Temple and Schur bounds for Fe₄ as a square with coupled diagonals

All 4 sites are Fe³⁺ (s = 5/2). H = Σ J Sᵢ·Sⱼ over 6 bonds (model values, cm⁻¹):
J = 60 on 1–3, 2–4
J = 24 on 1–2
J = 20 on 1–4, 2–3, 3–4
Bound E(S), the lowest energy of total spin S, and find the ground state's spin.

Bounds are rounded outwards (lower ones down, upper ones up), and the squared elements w and the terms of Schur's sum are rounded up. Errors and differences come from the printed numbers.

With S(…) summing spins, H is H₀ = 60 S₁·S₃ + 60 S₂·S₄ + 20 S(1,3)·S(2,4) plus V = 4 S₁·S₂. If S(1,3) and S(2,4) have spins a and b, H₀ has Kambe's levels ε = 20 a(a+1) + 20 b(b+1) + 10 S(S+1) − 1050. Also 4 S₁·S₂ ≥ −4×(5/2)×(5/2 + 1) = −35.

By Weyl, a sector's nth level is at least its nth ε − 35; ρ is this bound for n = 2. Its first Kambe state has ⟨H⟩ = η ≥ E, where each bond of V adds J × projection factors × the dot product of the groups it joins. V's squared elements w to other states follow from 6j symbols, and only nonzero ones are listed. Temple gives E ≥ η − Σw/(ρ − η) if η < ρ. The Schur complement gives E ≥ L if L < ρ and Σ w/(ε − 35 − L) ≤ η − L.

S = 0, 6 multiplets: (a, b) = (0, 0) at ε = −1050, (1, 1) at −970, (2, 2) at −810, (3, 3) at −570, …
  η = −1050 + 0 = −1050, and ρ = −1005.
  To (1, 1) at −970: w = 4²×1225/48 < 408.4
  Temple: E ≥ −1050 − 408.4/45 ≥ −1059.08.
  Schur: L = −1057.75 works, as 408.4/52.75 ≤ 7.743 ≤ 7.75.

S = 1, 15 multiplets: (a, b) = (0, 1) at ε = −990, (1, 0) at −990, (1, 1) at −950, (1, 2) at −870, …
  η = −990 + 0 = −990. The lowest ε is degenerate, so Weyl's E ≥ −1025 stands.

Diagonalization certifies −1054.9892 ≤ E(0) ≤ −1054.9891. Errors from that upper end, relative to η − E ≈ −1050 + 1054.9891 = 4.9891, with Schur and Ritz keeping the lowest Kambe states exactly:
  Weyl: ≥ −1085 (602%)
  Temple: ≥ −1059.08 (82%)
  1 state: ≥ −1057.75 (55%), ≤ −1050 (100%)
  2 states: ≥ −1054.9981 (0.18%), ≤ −1054.924 (1.3%)
  3 states: ≥ −1054.9892 (<0.01%), ≤ −1054.9890 (<0.01%)
Second-order perturbation theory, −1050 − 408.4/80 ≈ −1055.11, is too low by 2.4% of η − E.

For other spins Weyl gives E(2) ≥ −945 from (1, 1), E(3) ≥ −805 from (1, 2), E(4) ≥ −645 from (2, 2), and no less for the rest. So S = 0 is lowest, by between −1025 + 1054.9891 = 29.9891 and −990 + 1054.9892 = 64.9892 cm⁻¹.